The first gap of a non-separable two-dimensional optical lattice, without searching the zone

An atom in the infinite continuum has H = −(∂x² + 0.75∂y²) + V, of period 2π in each coordinate, with

V = −C₁ − C₂ + 0.5 C₃ − 0.3 C₄
C₁ = cos x
C₂ = cos y
C₃ = cos x cos y
C₄ = cos 2y

All quantities are dimensionless, and Eₙ(k) is the nth Bloch level. Bound Δ = min E₂(k) − max E₁(k).

Bounds are rounded outwards (lower ones down, upper ones up). Percentages and bounds on Δ come from the printed numbers.

First compare with separable potentials. For factors in [−1, 1], a product falls short of 1 by at most the sum of their shortfalls, and is at most the mean of their squares. Both bounds are exact at the origin:

−1 + cos x + cos y ≤ C₃ ≤ 1/2 + (1/4) cos 2x + (1/4) cos 2y
V ≥ V₋ = −0.5 − 0.5 cos x − 0.5 cos y − 0.3 cos 2y
V ≤ V₊ = 0.25 − cos x + 0.125 cos 2x − cos y − 0.175 cos 2y

Their bands are sums of one-dimensional bands, whose edges are periodic or antiperiodic levels. Leaving out the constants:

axis | V₋: band 1 starts above | V₋: band 2 starts above | V₊: band 1 ends below
x | −0.114 | 0.464 | −0.324
y | −0.193 | 0.422 | −0.481

So E₁ ≤ 0.25 − 0.324 − 0.481 = −0.555 and, exciting along x, E₂ ≥ −0.5 + 0.464 − 0.193 = −0.229. That proves Δ ≥ 0.326.

Next put walls at x, y = ±π. Every Bloch state is allowed by free (Neumann) walls, and every state within hard (Dirichlet) walls obeys any Bloch condition. So at all k, E₂ is at least the second free level N₂, and E₁ at most the first hard level D₁. The box's states separate by parity. Term by term V ≥ −(1×1 + 1×1 + 0.5×1 + 0.3×1) = −2.8, and subdividing the cell proves V ≥ v = −1.81.

The factor cosⁿ(x/2) vanishes on the walls, and has ⟨−∂x²⟩ = n²/(8n − 4) and ⟨cos hx⟩ = n!²/[(n − h)!(n + h)!]. The product with n = 2 and 3 has kinetic energy 1/3 + 27/80, and ⟨C₁⟩ = 2/3, ⟨C₂⟩ = 3/4, ⟨C₃⟩ = 1/2 and ⟨C₄⟩ = 3/10. So D₁ ≤ −0.585, which with the bound from V₋ gives Δ ≥ 0.356.

N₂ is the least of the second all-even free level and the other parities' lowest ones. To see how one is bounded, take the lowest that is odd only in x.

function | kinetic energy t | mean square
f₁ = sin(x/2) | 0.25 | 1/2
f₂ = sin(x/2) cos y | 1 | 1/4
f₃ = sin(3x/2) | 2.25 | 1/2
f₄ = sin(3x/2) cos y | 3 | 1/4
f₅ = sin(x/2) cos 2y | 3.25 | 1/4
f₆ = sin(3x/2) cos 2y | 5.25 | 1/4
f₇ = sin(x/2) cos 3y | 7 | 1/4

C₁f₁ = −(1/2) f₁ + (1/2) f₃
C₂f₁ = f₂
C₃f₁ = −(1/2) f₂ + (1/2) f₄
C₄f₁ = f₅
Vf₁ = 0.5 f₁ − 1.25 f₂ − 0.5 f₃ + 0.25 f₄ − 0.3 f₅
C₁f₂ = −(1/2) f₂ + (1/2) f₄
C₂f₂ = (1/2) f₁ + (1/2) f₅
C₃f₂ = −(1/4) f₁ + (1/4) f₃ − (1/4) f₅ + (1/4) f₆
C₄f₂ = (1/2) f₂ + (1/2) f₇
Vf₂ = −0.625 f₁ + 0.35 f₂ + 0.125 f₃ − 0.5 f₄ − 0.625 f₅ + 0.125 f₆ − 0.15 f₇

Orthogonal to f₁ and f₂, H ≥ t + v ≥ 2.25 − 1.81 = 0.44. So E = −0.22 is a lower bound if the Schur complement of H − E on f₁ and f₂ is nonnegative. Each other function lowers that by at most the product of its couplings over t + v − E, which leaves 1/2 × [[a, b], [b, c]], with
a = 0.97 − 0.25/0.66 − 0.03125/1.41 − 0.045/1.66 ≥ 0.541
c = 0.785 − 0.015625/0.66 − 0.125/1.41 − 0.1953125/1.66 − 0.0078125/3.66 − 0.01125/5.41 ≥ 0.55
|b| = |−0.625 + 0.0625/0.66 + 0.0625/1.41 − 0.09375/1.66| ≤ 0.543
As a > 0 and ac ≥ b², this level is at least −0.22. That is above the −0.229 from V₋.

In large bases of sines and cosines, Ritz's method and a Schur complement, with V ≥ −1.81 on the omitted functions, give:

walls | first function | its energy | lowest level | second level
free | 1 | 0 | [−0.715, −0.714] | [0.430, 0.431]
free | sin(y/2) | 0.6875 | [0.104, 0.105] | –
free | sin(x/2) | 0.75 | [−0.02556, −0.02555] | –
free | sin(x/2) sin(y/2) | 1.5625 | [1.145, 1.146] | –
hard | cos(x/2) cos(y/2) | −0.4375 | [−0.63089, −0.63088] | –

So N₂ ≥ −0.02556, from the sin(x/2) level, D₁ ≤ −0.63088, and Δ ≥ 0.60532. Conversely, E₂ ≤ −0.02555 at k = (1/2, 0) and E₁ ≥ −0.63089 at (1/2, 1/2), so Δ ≤ 0.60534. Reflected in the walls, a box's states are Bloch states, and here the walls lose nothing within the precision. Smaller bases, with at least one function for each level, fall short of that upper bound on Δ as follows.

kinetic energy up to | free functions | N₂ ≥ | D₁ ≤ | Δ ≥ | relative shortfall | time
1 | 7 | −1.10 | −0.43 | −0.67 | 211% | 8 ms
2.5 | 13 | −0.17 | −0.61 | 0.44 | 27% | 16 ms
5 | 24 | −0.0283 | −0.6301 | 0.6018 | 0.58% | 9 ms
10 | 44 | −0.02558 | −0.63088 | 0.60530 | 0.0066% | 9 ms

Moving one pair of walls to 0 and 2π gives N₂ ≥ −0.652 and D₁ ≤ −0.018 for x; N₂ ≥ −0.697 and D₁ ≤ 0.13 for y. Each of these fails to separate the bands.